Quantum free energy of scalar vibrations on the deltoidal trihexagonal lattice at T = 1/4

The infinite deltoidal trihexagonal lattice has sites A to F in each cell (r₁,r₂). The bonds are A–B, A–C, A–F(0,−1), B–D(−1,0), B–E, B–E(0,−1), C–D, C–E, C–E(1,−1), D–F, E–F, E–F(−1,0) and their translates, where a bare letter means cell 0. Each site has one displacement u, with mass 1 and a pinning energy (1/2)u². Bonds have energy ½κ(u − u′)², with κ = 1 on every bond. With ħ and Boltzmann's constant 1, bound W, the excess of the quantum over the classical free energy per mode.

Bounds are rounded outwards (lower ones down, upper ones up), and the gaps between them come from the printed numbers.

W is the mean of g = T ln(sinh y/y), y = 2√x, over the eigenvalues x = ω² of D, the matrix of force constants. As a sum of T ln(1 + x/ν²) over Matsubara frequencies ν, g(x) has derivatives of alternating sign. The absolute entries of D map the site weights (1, 2, 2, 1, 4, 2) to (10, 20, 20, 10, 40, 20), at most 10 times as much, so x ≤ 10, and pinning gives x ≥ 1.

Summing the squares in a row of Dᵏ gives the diagonal of D²ᵏ.
At A and D, D²: 4² + 3×1² = 19; D⁴: 19² + 3×9² + 3×2² + 3×1² = 619; D⁶: 103² + 3×69² + 3×32² + 3×13² + 6×3² + 6×2² = 28549.
At B, C and F, D²: 5² + 4×1² = 29; D⁴: 29² + 2×12² + 2×9² + 4×2² + 6×1² = 1313; D⁶: 187² + 2×120² + 2×69² + 4×31² + 6×17² + 2×4² + 4×3² + 4×2² + 6×1² = 78959.
At E, D²: 7² + 6×1² = 55; D⁴: 55² + 6×12² + 6×2² + 6×1² = 3919; D⁶: 457² + 6×120² + 6×32² + 6×19² + 6×4² + 18×1² = 303673.

For k = 0, 1, …, the moments mₖ = ⟨xᵏ⟩ begin 1, 5, 30, 204, 1516, 12010, 99608, 853466. The means of (10 − x)xᵏ begin 5, 20, 96, 524, 3150, 20492. Those of (x − 1)xᵏ begin 4, 25, 174, 1312, 10494, 87598, and with both factors 15, 76, 428, 2626.

A Gauss, Radau or Lobatto rule replaces the spectrum by a few weighted nodes with the same moments up to order K, fixing none, one or both ends of x's range as nodes. The others are the roots of a polynomial that is orthogonal under the weight which vanishes at those ends. The rule integrates a Hermite interpolant of g, whose remainder has one sign, so rules with a node at 1 give lower bounds and the others upper bounds.
K = 1: Lobatto gives (5/9) g(1) + (4/9) g(10) ≈ 0.0827 + 0.4208, so W ≥ 0.503.
   Gauss gives g(5), so W ≤ 0.571.
K = 2: Radau gives (5/21) g(1) + (16/21) g(25/4) ≈ 0.0354 + 0.5138, so W ≥ 0.5492.
   Radau gives (5/6) g(4) + (1/6) g(10) ≈ 0.40005 + 0.15779, so W ≤ 0.5579.
K = 3: Lobatto gives (80/549) g(1) + 0.74767 g(76/15) + (71/666) g(10) ≈ 0.02168 + 0.43068 + 0.10093, so W ≥ 0.5532.
   Gauss, from the roots of 5x² − 54x + 120, gives 0.588045 g((27 − √129)/5) + 0.411955 g((27 + √129)/5) ≈ 0.232288 + 0.322813, so W ≤ 0.5552.
K = 4: Radau, from the roots of 71x² − 898x + 2524, gives (164/1697) g(1) + 0.6437 g(4.216) + 0.25967 g(8.4318) ≈ 0.01438 + 0.32194 + 0.21781, so W ≥ 0.55413.
   Radau, from the roots of 20x² − 175x + 316, gives 0.4043 g(2.547) + 0.523290 g(6.20274) + (41/566) g(10) ≈ 0.13508 + 0.35090 + 0.06858, so W ≤ 0.55456.
K = 5: Lobatto, from the roots of 322x² − 3431x + 8196, gives 0.071468 g(1) + 0.51757 g(3.6158) + 0.355513 g(7.03946) + 0.055446 g(10) ≈ 0.01063 + 0.22949 + 0.26169 + 0.05249, so W ≥ 0.55430.
   Gauss, from the roots of 82x³ − 1333x² + 6262x − 8048, gives 0.274013 g(2.10973) + 0.553340 g(5.19993) + 0.172647 g(8.94644) ≈ 0.078258 + 0.325080 + 0.151074, so W ≤ 0.55442.
K = 6: Radau, from the roots of 3037x³ − 53667x² + 286274x − 450834, gives 0.0461266787 g(1) + 0.343637186 g(2.8603423) + 0.464911296 g(5.6904433) + 0.145324839 g(9.120271) ≈ 0.00686388 + 0.12625146 + 0.29233271 + 0.12891794, so W ≥ 0.554365.
   Radau, from the roots of 1636x³ − 24174x² + 103751x − 122316, gives 0.227456 g(1.94265) + 0.529946 g(4.77690) + 0.205504 g(8.05673) + 0.0370943 g(10) ≈ 0.0605864 + 0.2918511 + 0.1668341 + 0.0351187, so W ≤ 0.554391.

Gaps are relative to the last row's midpoint, W ≈ 0.554.
K | W ≥ | W ≤ | gap/W
6 | 0.554365 | 0.554391 | 0.0047%
7 | 0.5543748 | 0.5543814 | 0.0012%
8 | 0.5543771 | 0.5543790 | 0.00034%
9 | 0.55437794 | 0.55437844 | 9.0×10⁻⁵%
These rules and 20 exact moments took 0.08 s. The Wigner–Kirkwood series begins 5/6 − 2/3 + 1088/945 − 12128/4725 ≈ −1.249, with growing terms from the second on. At K = 8, knowing only x ≤ 20 gives W ≤ 0.5543803, and having no ceiling W ≤ 0.5543814, which multiply the gap by 1.7 and 2.3. A floor of 0 in place of 1 gives W ≥ 0.5543751, which multiplies it by 2.1.

The derivatives of √x and ln x alternate too, so the K = 9 rules put the zero-point energy per mode at 1.087778 ≤ ⟨ω⟩/2 ≤ 1.087805. Applied to T ln(2 sinh y), which includes the classical T ln(ω/T), they give the whole free energy per mode, 1.087499 ≤ f ≤ 1.087538.